A wire with seven sharp bends

A hard-walled strip of width 1 has mitred corners. Its centre line comes from infinity, turns 90° left at A, runs 2, turns 30° right at B, runs 1, turns 90° left at C, runs 1.5, turns 90° right at D, runs 2, turns 60° right at E, runs 1, turns 30° left at F, runs 3, turns 60° left at G, and goes on for ever. Bound the eigenvalues λₙ of −∇² below the continuum's edge π².

Bounds are rounded outwards (lower ones down, upper ones up). Gaps and binding energies come from the printed numbers.

Let the two leads start 1/4 beyond the first and last inner corners. Cut each lead off. A hard wall at the cut raises the levels. A Robin wall with the coefficient κ = √(t − ε), where t is that lead's threshold, can only lower any level that lies below the energy ε. With ε at the edge, finite elements (Lehmann–Goerisch from below, Ritz from above) bracket the count:

lead kept, in widths | Robin levels ≥ | hard levels ≤ | count | time
0 | 8.628, 8.821, 9.486, 9.810, 10.45 | 8.709, 9.687, 10.09 | 2 to 4 | 0.4 s
1/2 | 8.687, 9.017, 9.570, 9.816, 10.42 | 8.703, 9.474, 9.782, 10.20 | 3 to 4 | 0.5 s
3/2 | 8.695, 9.154, 9.631, 9.823, 10.35 | 8.699, 9.238, 9.709, 9.965 | 3 to 4 | 0.5 s

Putting ε at each level gives the lower bounds below, and trial tails that decay at the rate κ give the upper ones. Binding is the edge minus the upper bound.

n | κ | lower | upper | binding/edge | gap/binding
1 | 1.082 | 8.69728 | 8.69753 | 11.9% | 0.021%
2 | 0.8223 | 9.19221 | 9.19292 | 6.86% | 0.10%
3 | 0.4493 | 9.66752 | 9.66758 | 2.05% | 0.030%
4 | 0.1646 | 9.842337 | 9.842417 | 0.28% | 0.29%

So exactly four levels lie below the edge, and the hard walls miss one. By the same method, a lone bend has its lowest level in [9.8597, 9.8599] at 30°, [9.7195, 9.7199] at 60° and [9.1690, 9.1702] at 90°. So by the upper bounds λ₁ binds 1.68 times as strongly as the sharpest bend alone. The table gives the trial probabilities (uncertified).

n | AB | BC | CD | DE | EF | FG | both ends
1 | 7.2% | 20.7% | 46.0% | 23.4% | 1.0% | 0.2% | 1.5%
2 | 42.5% | 0.3% | 3.2% | 5.2% | 0.7% | 0.2% | 47.9%
3 | 1.0% | 3.4% | 2.2% | 9.7% | 13.3% | 42.0% | 28.4%
4 | 2.2% | 7.1% | 3.7% | 17.4% | 12.1% | 10.9% | 46.6%